Building Bazley's bound for ¹A₁, ³A₁ and ³B₂ in BeH₃⁵⁺ (60° rhombus, R = 1.25 bohr)

Two electrons move in the continuum around fixed nuclei: H(1), Be, H(2) and H(3) go round a rhombus of side R, whose angle at H(1) is 60°, where R = 1.25. In atomic units Ĥ = h₁ + h₂ + 1/r₁₂, with h = −∇²/2 − 1/r_H(1) − 4/r_Be − 1/r_H(2) − 1/r_H(3). Energies omit the nuclear repulsion, 2·1/1.25 + 3·4/1.25 + 1/2.165 ≈ 11.662. The point group is C2v, with H(1) at (0, 1.08, −0.27), Be at (0, 0, 0.36), H(2) at (0, −1.08, −0.27) and H(3) at (0, 0, −0.89). In each of the sectors ¹A₁ (totally symmetric), ³A₁ and ³B₂ (transforming like y), the levels are E₀ ≤ E₁ ≤ …, with each multiplet counted once. Which configurations carry the lower bound on E₀?

Bounds are rounded outwards (lower ones down, upper ones up). Gaps and percentages come from the printed numbers.

The states of h below −1.12 are counted by the eigenvalues above 1 of its Birman–Schwinger kernel. Expanding that in 2024 Sturmians, with a bound on the rest, shows that eigenvalue number 31 is at most 0.963, so there are only 30: 13×a₁ + 7×b₂ + 7×b₁ + 3×a₂. Gaussian orbitals |i⟩ approximate those, and 4×a₁ + 2×b₂ + b₁ more, marked °, allow for correlation. Bounds on their residuals prove h ≥ Σ eᵢ|i⟩⟨i| − 1.12(1 − P), where P projects on all 37. These are the main ones used below, with their radius about the centre of charge, their mean inverse distance from each kind of centre (which shows where they sit) and their e:

orbital | √⟨r²⟩ | ⟨1/r_H(1)⟩ | ⟨1/r_Be⟩ | ⟨1/r_H(3)⟩ | e
1a₁ | 0.549 | 0.81 | 3.98 | 0.82 | −10.418
2a₁ | 1.05 | 0.94 | 1.15 | 1.44 | −5.024
1b₂ | 1.16 | 1.06 | 1.06 | 0.78 | −4.591
3a₁ | 1.5 | 0.68 | 1.10 | 0.60 | −3.718
4a₁ | 1.6 | 0.79 | 0.76 | 0.98 | −2.916
2b₂ | 1.7 | 0.74 | 0.78 | 0.69 | −2.739
5a₁ | 1.8 | 0.65 | 0.76 | 0.70 | −2.555
6a₁ | 2.1 | 0.52 | 0.60 | 0.64 | −2.353
3b₂ | 2.4 | 0.55 | 0.59 | 0.47 | −2.230
7a₁ | 2.9 | 0.41 | 0.56 | 0.36 | −1.916
4b₂ | 2.6 | 0.54 | 0.47 | 0.49 | −1.643
12a₁ | 3.8 | 0.33 | 0.36 | 0.37 | −1.372
7b₂ | 4.1 | 0.33 | 0.36 | 0.30 | −1.315
13a₁ | 4.7 | 0.27 | 0.34 | 0.24 | −1.169
16a₁° | 2.1 | 0.73 | 1.26 | 1.52 | −0.340
9b₂° | 2.0 | 0.76 | 1.57 | 0.65 | −0.260
17a₁° | 1.8 | 0.67 | 3.36 | 0.68 | 0.296

Without repulsion a configuration has its bare energy, the sum of its e. A state with an electron outside P is only known to lie above −10.418 − 1.12 = −11.538, a ceiling on every bound from these orbitals. Bazley's projection restores part of the repulsion: by Cauchy–Schwarz, 1/r₁₂ is at least the operator that is (Q r₁₂ Q)⁻¹ on a set Q of configurations and 0 elsewhere, so that replacement lowers every level. A bound is set either by an eigenvalue of the matrix inside Q or by something left outside. Q starts from the lowest configuration. Each later step adds the lowest one outside if that holds the bound down, and otherwise the one that gains most at that step. The first few give a certificate: with their bare energies D on a diagonal and a rounded matrix M ≥ Q r₁₂ Q, completing squares in D + M⁻¹ − x leaves as many negative ones as there are eigenvalues below x. That is done with the exact M⁻¹ and shown rounded, without terms under 0.0005, and rounding M and x can leave it a little below the table's row for the same configurations. The conclusions use each table's last row, and not these short certificates.

¹A₁ has 17·18/2 (a₁⊗a₁) + 9·10/2 (b₂⊗b₂) + 8·9/2 (b₁⊗b₁) + 3·4/2 (a₂⊗a₂) = 240 configurations. From above, 128 correlated Gaussians give −18.5003, which leaves 2.3357 to recover from bare (1a₁)².

added to Q | its bare energy | bound set by | E₀ ≥ | recovered
(1a₁)² | −10.418 − 10.418 = −20.836 | Q's matrix | −19.017 | 77.9%
1a₁ 2a₁ | −10.418 − 5.024 = −15.442 | Q's matrix | −18.981 | 79.4%
1a₁ 3a₁ | −10.418 − 3.718 = −14.136 | Q's matrix | −18.948 | 80.8%
1a₁ 17a₁° | −10.418 + 0.296 = −10.122 | Q's matrix | −18.912 | 82.4%
1a₁ 7a₁ | −10.418 − 1.916 = −12.334 | Q's matrix | −18.894 | 83.1%
1a₁ 13a₁ | −10.418 − 1.169 = −11.587 | Q's matrix | −18.870 | 84.2%
1a₁ 5a₁ | −10.418 − 2.555 = −12.973 | Q's matrix | −18.858 | 84.7%
all 240 |  | Q's matrix | −18.707 | 91.2%

For the first three, with x = −18.953:

rows of M | rows of M⁻¹, to four decimals | diagonal of D + M⁻¹ − x
0.551  −0.125  −0.127 | 1.8970  0.1866  0.1728 | 0.0140
−0.125  1.183  0.095 | 0.1866  0.8687  −0.0455 | 4.3797
−0.127  0.095  1.292 | 0.1728  −0.0455  0.7943 | 5.6113

The quadratic form is about 5.611(v₃ + 0.031v₁ − 0.008v₂)² + 4.379(v₂ + 0.043v₁)² + 0.0006v₁². Outside Q nothing is below 1a₁ 4a₁ at −13.334, so E₀ ≥ −18.953, against the table's −18.948.

³A₁ has 17·16/2 (a₁⊗a₁) + 9·8/2 (b₂⊗b₂) + 8·7/2 (b₁⊗b₁) + 3·2/2 (a₂⊗a₂) = 203 configurations. From above, 256 correlated Gaussians give −14.5466, which leaves 0.8954 to recover from bare 1a₁ 2a₁.

added to Q | its bare energy | bound set by | E₀ ≥ | recovered
1a₁ 2a₁ | −10.418 − 5.024 = −15.442 | Q's matrix | −14.643 | 89.2%
1a₁ 5a₁ | −10.418 − 2.555 = −12.973 | Q's matrix | −14.628 | 90.9%
1a₁ 6a₁ | −10.418 − 2.353 = −12.771 | Q's matrix | −14.622 | 91.6%
2a₁ 3a₁ | −5.024 − 3.718 = −8.742 | Q's matrix | −14.618 | 92.0%
1a₁ 16a₁° | −10.418 − 0.340 = −10.758 | Q's matrix | −14.614 | 92.5%
1a₁ 12a₁ | −10.418 − 1.372 = −11.790 | Q's matrix | −14.610 | 92.9%
1a₁ 4a₁ | −10.418 − 2.916 = −13.334 | Q's matrix | −14.606 | 93.4%
all 203 |  | Q's matrix | −14.564 | 98.1%

For the first three, with x = −14.623:

rows of M | rows of M⁻¹, to four decimals | diagonal of D + M⁻¹ − x
1.252  −0.236  0.181 | 0.8261  0.0979  −0.0616 | 0.0071
−0.236  1.866  −0.200 | 0.0979  0.5530  0.0440 | 2.2030
0.181  −0.200  2.111 | −0.0616  0.0440  0.4832 | 2.3352

The quadratic form is about 2.335(v₃ − 0.026v₁ + 0.019v₂)² + 2.202(v₂ + 0.045v₁)² + 0.0010v₁². Outside Q nothing is below 1a₁ 3a₁ at −14.136, so E₀ ≥ −14.623, against the table's −14.622.

³B₂ has 17·9 (a₁⊗b₂) + 8·3 (b₁⊗a₂) = 177 configurations. From above, 256 correlated Gaussians give −14.0873, which leaves 0.9217 to recover from bare 1a₁ 1b₂.

added to Q | its bare energy | bound set by | E₀ ≥ | recovered
1a₁ 1b₂ | −10.418 − 4.591 = −15.009 | Q's matrix | −14.192 | 88.6%
1a₁ 3b₂ | −10.418 − 2.230 = −12.648 | Q's matrix | −14.174 | 90.6%
1a₁ 2b₂ | −10.418 − 2.739 = −13.157 | Q's matrix | −14.165 | 91.6%
1a₁ 9b₂° | −10.418 − 0.260 = −10.678 | Q's matrix | −14.158 | 92.3%
1a₁ 7b₂ | −10.418 − 1.315 = −11.733 | Q's matrix | −14.148 | 93.4%
1b₂ 3a₁ | −4.591 − 3.718 = −8.309 | Q's matrix | −14.141 | 94.2%
2a₁ 2b₂ | −5.024 − 2.739 = −7.763 | Q's matrix | −14.139 | 94.4%
all 177 |  | Q's matrix | −14.108 | 97.8%

For the first three, with x = −14.166:

rows of M | rows of M⁻¹, to four decimals | diagonal of D + M⁻¹ − x
1.224  −0.274  −0.190 | 0.8541  0.1013  0.0931 | 0.0111
−0.274  2.235  0.081 | 0.1013  0.4602  −0.0109 | 1.9782
−0.190  0.081  1.655 | 0.0931  −0.0109  0.6155 | 1.6245

The quadratic form is about 1.978(v₂ + 0.051v₁ − 0.006v₃)² + 1.624(v₃ + 0.058v₁)² + 0.0005v₁². Outside Q nothing is below 1a₁ 4b₂ at −12.061, so E₀ ≥ −14.166, against the table's −14.165.

Taking out of the full Q every configuration with an orbital of one symmetry lowers the bounds by:

orbitals | ¹A₁ | ³A₁ | ³B₂
a₁ | 2.129 (to bare (1a₁)²) | 0.878 (to bare 1a₁ 2a₁) | 0.901 (to bare 1a₁ 1b₂)
b₂ | 0.026 | 0.005 | 0.901 (to bare 1a₁ 1b₂)
b₁ | 0.025 | 0.003 | 0.002
a₂ | under 0.001 | under 0.001 | 0.002

The full bounds took 48 s. In the vector that attains each (uncertified), the slack comes from the projected repulsion and from replacing h by e. Those two parts reach from the unrounded bound up to that vector's own true energy, and so need not add up to the gap to the Gaussians' upper bound. That gap is also given relative to the ionization energy (the ion's ground energy, from a separate trial function, less this level's upper bound: −10.416 + 18.500 = 8.084 for ¹A₁, −10.416 + 14.546 = 4.130 for ³A₁, −10.416 + 14.087 = 3.671 for ³B₂).

sector | leading weights | true − projected repulsion | ⟨h₁ + h₂⟩ − bare | gap
¹A₁ | (1a₁)² 0.988, 1a₁ 2a₁ 0.0046, 1a₁ 3a₁ 0.0029 | 2.2562 − 2.0446 = 0.2116 | 0.0151 | 0.2067 (2.6%)
³A₁ | 1a₁ 2a₁ 0.989, 1a₁ 5a₁ 0.0039, 1a₁ 3a₁ 0.0017 | 0.8617 − 0.8491 = 0.0126 | 0.0088 | 0.0174 (0.42%)
³B₂ | 1a₁ 1b₂ 0.986, 1a₁ 2b₂ 0.0057, 1a₁ 3b₂ 0.0055 | 0.8823 − 0.8665 = 0.0158 | 0.0079 | 0.0207 (0.56%)